The mixture A₅B₂C in a one-dimensional trap, with contact forces

Five bosons A of mass 6, two bosons B of mass 6 and one particle C of mass 1 move in ℝ, each with p²/2m + ½mx² (ħ = ω = 1). A pair at distance r has V = 0.1δ(r) for AA, V = −0.3δ(r) for AB, V = 0.4δ(r) for AC, V = 0.2δ(r) for BB and V = 0.4δ(r) for BC. E is the ground-state energy.

Bounds, including those on the pairs' levels, are rounded outwards (lower ones down, upper ones up). The gap and percentages come from the printed numbers.

The total mass is 30 + 12 + 1 = 43. Post's identity makes H − 1/2 a sum of pair terms ½wp² + ½kr² + V, with k = mm′/43 and w = (m + m′)²/(43mm′). For gδ(r) the lowest level is η√(wk), where 2Γ(¾ − η/2)/Γ(¼ − η/2) = −γ and γ = g/(w³k)^¼.
pair | number | k | w | √(wk) | γ | η | level ≥
AA | 10 | 36/43 | 4/43 | 0.27907 | 0.62065 | 0.77757 | 0.2169
AB | 10 | 36/43 | 4/43 | 0.27907 | −1.861955 | −1.66825 | −0.4656
AC | 5 | 6/43 | 49/258 | 0.1628 | 2.2749 | 1.1186 | 0.1821
BB | 1 | 36/43 | 4/43 | 0.2791 | 1.2413 | 0.9512 | 0.2654
BC | 2 | 6/43 | 49/258 | 0.1628 | 2.2749 | 1.1186 | 0.1821
So E ≥ 0.5 + 10 × 0.2169 − 10 × 0.4656 + 5 × 0.1821 + 0.2654 + 2 × 0.1821 = −0.4469.

The internal kinetic energy of A₅ and B₂ can be reshared, since any normalized mix of pᵢ − P/N, pⱼ − P′/N′ and two species' relative momentum is conjugate to r, with P and P′ their total momenta. A share s from N bosons of total mass M gives like pairs w = 4s/M, and n unlike pairs √w = Σ√(s(N − 1)²/Mn) + √((M + M′)²/43MM′n). A gives 0.198 (was 30/43) to AA, 0.792 (was 12/43) to AB and 0.01 (was 1/43) to AC; B gives 0.919 (was 30/43) to AB, 0.076 (was 12/43) to BB and 0.005 (was 1/43) to BC (90 ms to optimize).
pair | w, rounded down | √(wk) | γ | η | level ≥
AA | 0.198 × 2/15 ≥ 0.026400 | 0.1487 | 1.596 | 1.0213 | 0.1518
AB | [√(0.792 × 4/75) + √(0.919 × 1/120) + √(49/4300)]² ≥ 0.15982 | 0.3658 | −1.24076 | −0.6488 | −0.2374
AC | [√(0.01 × 8/75) + √(961/6450)]² ≥ 0.17527 | 0.1564 | 2.416 | 1.1345 | 0.1774
BB | 0.076 × 1/3 ≥ 0.025333 | 0.14563 | 3.2927 | 1.21072 | 0.1763
BC | [√(0.005 × 1/24) + √(169/1032)]² ≥ 0.17564 | 0.15655 | 2.41225 | 1.13408 | 0.1775
Now E ≥ 0.5 + 10 × 0.1518 − 10 × 0.2374 + 5 × 0.1774 + 0.1763 + 2 × 0.1775 = 1.0623.

From above take exp(−½Σar²), with a = 0.69 for AA, 1.9 for AB, 0.06 for AC, 0.37 for BB and 0.059 for BC. A pair has ⟨r²⟩ = (1/2)R and ⟨δ⟩ = 1/√(πR), where R is its resistance in a network of conductances a. Modes within A have stiffness 5 × 0.69 + 2 × 1.9 + 1 × 0.06 = 7.31 and within B have stiffness 5 × 1.9 + 2 × 0.37 + 1 × 0.059 = 10.299. Energies are rounded up.
pair | R | (1/4)a(1/m + 1/m′) | (1/4)kR | ⟨V⟩ | all such pairs
AA | 2/7.31 ≈ 0.2736 | 0.0575 | 0.0573 | 0.1079 | 2.2270
AB | (4/5)/7.31 + (1/2)/10.299 + 1/19.0847 ≈ 0.21039 | 0.1584 | 0.0441 | −0.3690 | −1.6650
AC | (4/5)/7.31 + 1/0.4173 ≈ 2.506 | 0.0175 | 0.0875 | 0.1426 | 1.2380
BB | 2/10.299 ≈ 0.1942 | 0.0309 | 0.0407 | 0.2561 | 0.3277
BC | (1/2)/10.299 + 1/0.4133 ≈ 2.468 | 0.0173 | 0.0861 | 0.1437 | 0.4942
With the centre of mass, E ≤ 3.1219.

So 1.0623 ≤ E ≤ 3.1219. The gap 2.0596 is 34% of the trial state's Σ|⟨V⟩| = 6.03, and resharing closed 42% of Post's. Gaussians of the unrounded widths overshoot the reshared levels by totals of 0.3752 for AA, 1.0242 for AB, 0.3509 for AC, 0.1531 for BB and 0.1402 for BC, leaving 0.0160 for the trial state's extra kinetic energy and rounding. Attraction wins, as E is below the free 4.

Changing only AB gives:
V for AB | A's share to AB | Post | reshared | upper
0.3δ(r) | 0.395 | 7.178 | 7.206 | 8.698
−0.15δ(r) | 0.597 | 3.475 | 3.738 | 4.826
−0.6δ(r) | 0.933 | −15.092 | −7.160 | −1.447